Sobolev-type inequalities for a quartic potential on the line

(a) A particle on the line has H = −d²/dx² + V with V = x⁴/4 + 2|x|³ + |x| (ħ²/2m = 1). E₀ is its lowest energy among odd states. Bound E₀ from below by integrals over the classically allowed region.
(b) As in (a), with V = 2x⁴ + 2|x|³ + |x|.

Bounds are rounded outwards (lower ones down, upper ones up), and integrals are rounded up. Gaps and percentages come from the rounded numbers as printed.

(a) Writing ψ = xf(|x|) makes f a radial function in 3 dimensions, with ∇²f = f″ + 2f′/x and weight x². Below, x stands for |x|.

On the line, a well −v binds with energy at most κ², where κ^(2p − 1) = Cₚ∫vᵖ, C₁ = 1/2, C₂ = 3/16 and C₃ = 5/36 (Keller's sharp form of Sobolev's inequality). In the variable ln x, H ≥ μ says that the well x²(μ − V) binds with κ ≤ 1/2. V increases, so for μ = V(R) it is enough that Cₚ∫x^(2p − 1)(μ − V)ᵖ dx over (0, R) is at most (1/2)^(2p − 1).

With x = Rs, μ − V = a(1 − s⁴) + b(1 − s³) + k(1 − s), where a = R⁴/4, b = 2R³ and k = R. Let Iₚ = ∫x^(2p − 1)(μ − V)ᵖ over (0, R).

I₁ = R²(a/3 + 3b/10 + k/6) = R⁶/12 + 3R⁵/5 + R³/6. At R = 1.03, with each term rounded up, that is at most 0.0996 + 0.6956 + 0.1822 = 0.9774, within the allowed 1, so E₀ ≥ (1/4)·1.03⁴ + 2·1.03³ + 1.03 > 3.496.

I₂ = R⁴(a²/12 + 45ab/308 + 13ak/180 + 9b²/140 + 9bk/140 + k²/60) = R¹²/192 + 45R¹¹/616 + 9R¹⁰/35 + 13R⁹/720 + 9R⁸/70 + R⁶/60. At R = 1, with each term rounded up, that is at most 0.0053 + 0.0731 + 0.2572 + 0.0181 + 0.1286 + 0.0167 = 0.499, within the allowed 2/3, so E₀ ≥ 1/4 + 2 + 1 = 13/4 = 3.25.

I₃ = R⁶(8a³/315 + 1532a²b/23205 + 12a²k/385 + 179ab²/3120 + 164abk/3003 + 41ak²/3080 + b³/60 + 131b²k/5460 + 109bk²/9240 + k³/504) = R¹⁸/2520 + 383R¹⁷/46410 + 179R¹⁶/3120 + 125R¹⁵/924 + 82R¹⁴/3003 + 131R¹³/1365 + 41R¹²/12320 + 109R¹¹/4620 + R⁹/504. At R = 0.95, with each term rounded up, that is at most 0.0002 + 0.0035 + 0.0253 + 0.0627 + 0.0134 + 0.0493 + 0.0018 + 0.0135 + 0.0013 = 0.171, within the allowed 9/40, so E₀ ≥ (1/4)·0.95⁴ + 2·0.95³ + 0.95 > 2.868.

Upper bound. The mean energy of any trial state is at least E₀. The state f = e^(−a²x²/2) has ⟨xⁿ⁺²⟩/⟨xⁿ⟩ = (n + 3)/(2a²) and ⟨x⟩ = 2/(√π·a), and kinetic energy 3a²/2. So ⟨H⟩ = 3a²/2 + 15/(16a⁴) + 8/(√π·a³) + 2/(√π·a), which has a minimum near a = 1.44, and a = 7/5 gives E₀ ≤ 147/50 + 9375/38416 + 1000/(343√π) + 10/(7√π) < 5.635.

So 3.496 ≤ E₀ ≤ 5.635, a gap of 38% of the height above the bottom of the well. Numerically (uncertified) E₀ ≈ 5.6104. On the same scale the lower bounds 3.496, 3.250 and 2.868 miss it by 38%, 42% and 49%, and the upper by 0.44%.

(b) With x = Rs, μ − V = a(1 − s⁴) + b(1 − s³) + k(1 − s), where a = 2R⁴, b = 2R³ and k = R.

I₁ = R²(a/3 + 3b/10 + k/6) = 2R⁶/3 + 3R⁵/5 + R³/6. At R = 0.93, with each term rounded up, that is at most 0.4314 + 0.4175 + 0.1341 = 0.983, within the allowed 1, so E₀ ≥ 2·0.93⁴ + 2·0.93³ + 0.93 > 4.034.

I₂ = R⁴(a²/12 + 45ab/308 + 13ak/180 + 9b²/140 + 9bk/140 + k²/60) = R¹²/3 + 45R¹¹/77 + 9R¹⁰/35 + 13R⁹/90 + 9R⁸/70 + R⁶/60. At R = 0.9, with each term rounded up, that is at most 0.0942 + 0.1834 + 0.0897 + 0.056 + 0.0554 + 0.0089 = 0.4876, within the allowed 2/3, so E₀ ≥ 2·0.9⁴ + 2·0.9³ + 0.9 = 18351/5000 > 3.670.

I₃ = R⁶(8a³/315 + 1532a²b/23205 + 12a²k/385 + 179ab²/3120 + 164abk/3003 + 41ak²/3080 + b³/60 + 131b²k/5460 + 109bk²/9240 + k³/504) = 64R¹⁸/315 + 12256R¹⁷/23205 + 179R¹⁶/390 + 298R¹⁵/1155 + 656R¹⁴/3003 + 131R¹³/1365 + 41R¹²/1540 + 109R¹¹/4620 + R⁹/504. At R = 0.85, with each term rounded up, that is at most 0.0109 + 0.0334 + 0.0341 + 0.0226 + 0.0225 + 0.0117 + 0.0038 + 0.004 + 0.0005 = 0.1435, within the allowed 9/40, so E₀ ≥ 2·0.85⁴ + 2·0.85³ + 0.85 > 3.122.

Upper bound. The state f = e^(−a²x²/2) has ⟨xⁿ⁺²⟩/⟨xⁿ⟩ = (n + 3)/(2a²) and ⟨x⟩ = 2/(√π·a), and kinetic energy 3a²/2. So ⟨H⟩ = 3a²/2 + 15/(2a⁴) + 8/(√π·a³) + 2/(√π·a), which has a minimum near a = 1.63, and a = 5/3 gives E₀ ≤ 25/6 + 243/250 + 216/(125√π) + 6/(5√π) < 6.791.

So 4.034 ≤ E₀ ≤ 6.791, a gap of 41% of the height above the bottom of the well. Numerically (uncertified) E₀ ≈ 6.7455. On the same scale the lower bounds 4.034, 3.670 and 3.122 miss it by 40%, 46% and 54%, and the upper by 0.67%.